Moment hierarchy for the mixed-field Ising model on a 3/8-depleted body-centred cubic lattice, J = (0.5, −1), g = 2, h = 2

Spins 1/2 with Pauli matrices X, Y, Z sit on an infinite body-centred cubic lattice with 3/8 of its sites removed. Its 3D cell has five sites (A1, A2, B, C1, C2), and B(0,0,−1) is B shifted by (0,0,−1) cells. Each cell's twelve bonds form two symmetry classes:
class 1, J₁ = 0.5: A1–B, A1–B(0,0,−1), A2–B, A2–B(0,−1,0) (making sheets)
class 2, J₂ = −1: A1–C1, A1–C1(−1,0,0), A1–C2, A1–C2(1,0,0), A2–C1, A2–C1(−1,0,0), A2–C2(0,−1,1), A2–C2(1,−1,1) (making sheets)
H = Σ J ZᵢZⱼ − h Σ Xᵢ − g Σ Zᵢ counts each bond once, with g = 2 and h = 2. Bound the ground-state energy per site, e.

Bounds and proved ranges are rounded outwards (lower ends down, upper ends up). Gaps and percentages come from the printed numbers.

Let z₁, z₂ be the means of ⟨ZZ⟩ over each class, x(A), x(B), x(C) those of ⟨X⟩ over each letter's sites and m(A), m(B), m(C) those of ⟨Z⟩ over each letter's sites. Then e = 0.4 z₁ − 1.6 z₂ − 0.8 x(A) − 0.4 x(B) − 0.8 x(C) − 0.8 m(A) − 0.4 m(B) − 0.8 m(C). Squares give a first bound. Products are symmetrized, so that anticommuting strings cancel, and a string outside H is bounded by ±1.
Call A1 site 0 and B, B(0,0,−1), C1, C2, C1(−1,0,0), C2(1,0,0) sites 1 to 6, with T₁ = Z₀Z₁+Z₀Z₂, T₂ = Z₀Z₃+Z₀Z₄+Z₀Z₅+Z₀Z₆, T₃ = X₀ and T₄ = Z₀. For V = −2.06 − 0.01 T₁ + 0.23 T₂ + 0.88 T₃ + T₄,
  0 ≤ V² = 4.2436 + 0.0412 T₁ − 0.9476 T₂ − 3.6256 T₃ − 4.12 T₄ + 0.0001 T₁² − 0.0046 T₁T₂ − 0.0176 T₁T₃ − 0.02 T₁T₄ + 0.0529 T₂² + 0.4048 T₂T₃ + 0.46 T₂T₄ + 0.7744 T₃² + 1.76 T₃T₄ + T₄².
On average T₁ = 2z₁, T₂ = 4z₂, T₃ = x(A), T₄ = m(A), T₁² ≤ 4, T₁T₂ ≥ −8, T₁T₃ = 0, T₁T₄ = 2m(B), T₂² ≤ 16, T₂T₃ = 0, T₂T₄ = 4m(C), T₃² = 1, T₃T₄ = 0 and T₄² = 1, so 0.0824 z₁ − 3.7904 z₂ − 3.6256 x(A) − 4.12 m(A) − 0.04 m(B) + 1.84 m(C) ≥ −6.9016.
At the same site, for V = 0.38 − 0.26 T₁ − 0.35 T₂ − 0.16 T₃ + T₄,
  0 ≤ V² = 0.1444 − 0.1976 T₁ − 0.266 T₂ − 0.1216 T₃ + 0.76 T₄ + 0.0676 T₁² + 0.182 T₁T₂ + 0.0832 T₁T₃ − 0.52 T₁T₄ + 0.1225 T₂² + 0.112 T₂T₃ − 0.7 T₂T₄ + 0.0256 T₃² − 0.32 T₃T₄ + T₄².
On average T₁ = 2z₁, T₂ = 4z₂, T₃ = x(A), T₄ = m(A), T₁² ≤ 4, T₁T₂ ≤ 8, T₁T₃ = 0, T₁T₄ = 2m(B), T₂² ≤ 16, T₂T₃ = 0, T₂T₄ = 4m(C), T₃² = 1, T₃T₄ = 0 and T₄² = 1, so −0.3952 z₁ − 1.064 z₂ − 0.1216 x(A) + 0.76 m(A) − 1.04 m(B) − 2.8 m(C) ≥ −4.8564.
Call B site 0 and A1, A2, A1(0,0,1), A2(0,1,0) sites 1 to 4, with T₁ = Z₀Z₁+Z₀Z₂+Z₀Z₃+Z₀Z₄, T₂ = X₀ and T₃ = Z₀. For V = −1.1 − 0.24 T₁ + T₂ + 0.97 T₃,
  0 ≤ V² = 1.21 + 0.528 T₁ − 2.2 T₂ − 2.134 T₃ + 0.0576 T₁² − 0.48 T₁T₂ − 0.4656 T₁T₃ + T₂² + 1.94 T₂T₃ + 0.9409 T₃².
On average T₁ = 4z₁, T₂ = x(B), T₃ = m(B), T₁² ≤ 16, T₁T₂ = 0, T₁T₃ = 4m(A), T₂² = 1, T₂T₃ = 0 and T₃² = 1, so 2.112 z₁ − 2.2 x(B) − 1.8624 m(A) − 2.134 m(B) ≥ −4.0725.
Call C1 site 0 and A1, A2, A1(1,0,0), A2(1,0,0) sites 1 to 4, with T₁ = Z₀Z₁+Z₀Z₂+Z₀Z₃+Z₀Z₄, T₂ = X₀ and T₃ = Z₀. For V = −1.74 + 0.16 T₁ + 0.67 T₂ + T₃,
  0 ≤ V² = 3.0276 − 0.5568 T₁ − 2.3316 T₂ − 3.48 T₃ + 0.0256 T₁² + 0.2144 T₁T₂ + 0.32 T₁T₃ + 0.4489 T₂² + 1.34 T₂T₃ + T₃².
On average T₁ = 4z₂, T₂ = x(C), T₃ = m(C), T₁² ≤ 16, T₁T₂ = 0, T₁T₃ = 4m(A), T₂² = 1, T₂T₃ = 0 and T₃² = 1, so −2.2272 z₂ − 2.3316 x(C) + 1.28 m(A) − 3.48 m(C) ≥ −4.8861.
Multiplying by 0.2194, 0.003433, 0.1815 and 0.3431 and adding gives e ≥ −3.94647 + R, with the remainder R = −0.00005 z₁ − 0.00059 z₂ − 0.00413 x(A) − 0.0007 x(B) − 0.00003 x(C) + 0.00018 m(A) − 0.00034 m(B) − 0.0001 m(C) (rounded away from zero). Since z₁ ≤ 1, z₂ ≤ 1, x(A) ≤ 1, x(B) ≤ 1, x(C) ≤ 1, m(A) ≥ −1, m(B) ≤ 1 and m(C) ≤ 1, R ≥ −0.00612. So e ≥ −3.9526.

Any state bounds e from above. These repeat a unit along the given cell vectors, perhaps with commuting or disjoint gates on top, so that interval arithmetic can evaluate them on the infinite lattice.
optimized unit | repeated by | e ≤
five unentangled spins | (1,0,0) (0,1,0) (0,0,1) | −3.8647
five spins with 12 commuting gates exp(−iθSᶻSᶻ), one a bond, in local axes | (1,0,0) (0,1,0) (0,0,1) | −3.8670
one 15-site cluster | (1,1,−1) (1,0,1) (1,−1,0) | −3.8659
one 15-site cluster joined by three 4-site and one 3-site gate | (1,1,−1) (1,0,1) (1,−1,0) | −3.8666

The matrix ⟨P†Q⟩ over any list of operators is positive semidefinite in every state. A ground state averaged over symmetries keeps its energy, so entries can be equated under translations and 8 point operations, and many vanish or coincide by spin symmetries and time reversal. Optimizing over the remaining entries, or moments, is a semidefinite program, whose dual certificate is verified in interval arithmetic. Lists are centred on A1, B and C1, with 1 included, and reach is the sum of an operator's sites' distances from the centre, in bonds. For example, with A1, B, C1, B(0,0,−1) as sites 0 to 3, the matrix's real part includes
P \ Q | Z₀ | Z₁ | Z₂ | Z₃ | iY₀
Z₀ | 1 | z₁ | z₂ | z₁ | x(A)
Z₁ | z₁ | 1 | ⟨Z₁Z₂⟩ | ⟨Z₁Z₃⟩ | 0
Z₂ | z₂ | ⟨Z₁Z₂⟩ | 1 | ⟨Z₂Z₃⟩ | 0
Z₃ | z₁ | ⟨Z₁Z₃⟩ | ⟨Z₂Z₃⟩ | 1 | 0
iY₀ | x(A) | 0 | 0 | 0 | 1

rung | operators added (how many at each centre) | moments | e ≥ | relative gap to −3.8670 | seconds
1 | X, Y, Z to reach 1 (21+15+15); H's own bond strings to reach 1 (6+4+4) | 88 | −3.8677 | 0.018% | <0.1
2 | X, Y, Z to reach 2 (57+63+57); H's own bond strings to reach 3 (24+24+24) | 614 | −3.8674 | 0.010% | 0.6
3 | other Pauli strings on bonds to reach 1 (48+32+32) | 1263 | −3.8671 | 0.0026% | 2
4 | X, Y, Z to reach 3 (171+147+129) | 2872 | −3.8671 | 0.0026% | 14
Here and below, a list inherits the bound of any list that it contains, where that is higher than its own solve gave.

Starting from rung 3's −3.8671, each group of operators is either dropped or extended by one shell, and the extensions' gains were used to choose rung 4:
operators | e ≥ if dropped | next reach (how many) | moments | e ≥ if extended
X, Y, Z | −3.8676 | 3 (171+147+129) | 2872 | −3.8671
H's own bond strings | −3.8672 | 5 (78+68+60) | 2222 | −3.8671
other Pauli strings on bonds | −3.8674 | not run | – | –

Rung 3 raises the −3.9526 worked out above to −3.8671, with a separate certificate that isn't printed. So −3.8671 ≤ e ≤ −3.8670. Diagonalizing 10 sites with periods (1,0,1) (1,−1,0) (0,1,−1) gives an uncertified −3.8671. Minimizing and maximizing a mean under rung 3 and e ≤ −3.8670 bounds it too.
symmetry-averaged mean | rung 4, uncertified | best trial state | proved range
z₁ | 0.047 | 0.047 | 0.027 to 0.067
z₂ | 0.890 | 0.890 | 0.885 to 0.894
x(A) | 0.335 | 0.335 | not run
x(B) | 0.997 | 0.997 | not run
x(C) | 0.330 | 0.330 | not run
m(A) | 0.941 | 0.942 | not run
m(B) | 0.058 | 0.058 | not run
m(C) | 0.944 | 0.944 | 0.940 to 0.947
ZZ on A1–A2 (2 steps) | 0.886 | not run | 0.880 to 0.893
ZZ on A1–A1(1,0,0) (2 steps) | 0.886 | not run | 0.880 to 0.893
ZZ on A1–B(1,0,0) (3 steps) | 0.054 | not run | 0.033 to 0.075
ZZ on A1–B(0,−1,0) (3 steps) | 0.054 | not run | not run
ZZ on A1–A1(0,1,0) (4 steps) | 0.886 | not run | not run

At other values of g, rung 3 and a state with commuting gates, its repeating unit and angles chosen afresh for each row, give these bounds, beside some of the rung's uncertified means:
g | e ≥ | e ≤ | relative gap | m(A) | m(B) | m(C) | ZZ on A1–A2
0.5 | −2.8375 | −2.8371 | 0.014% | 0.91 | −0.55 | 0.90 | 0.83
1 | −3.1557 | −3.1554 | 0.0095% | 0.93 | −0.39 | 0.92 | 0.86
1.5 | −3.4981 | −3.4979 | 0.0057% | 0.93 | −0.18 | 0.93 | 0.87
2.5 | −4.2632 | −4.2630 | 0.0047% | 0.95 | 0.29 | 0.95 | 0.90
3 | −4.6830 | −4.6829 | 0.0021% | 0.95 | 0.48 | 0.96 | 0.91
4 | −5.5744 | −5.5743 | 0.0018% | 0.96 | 0.72 | 0.97 | 0.93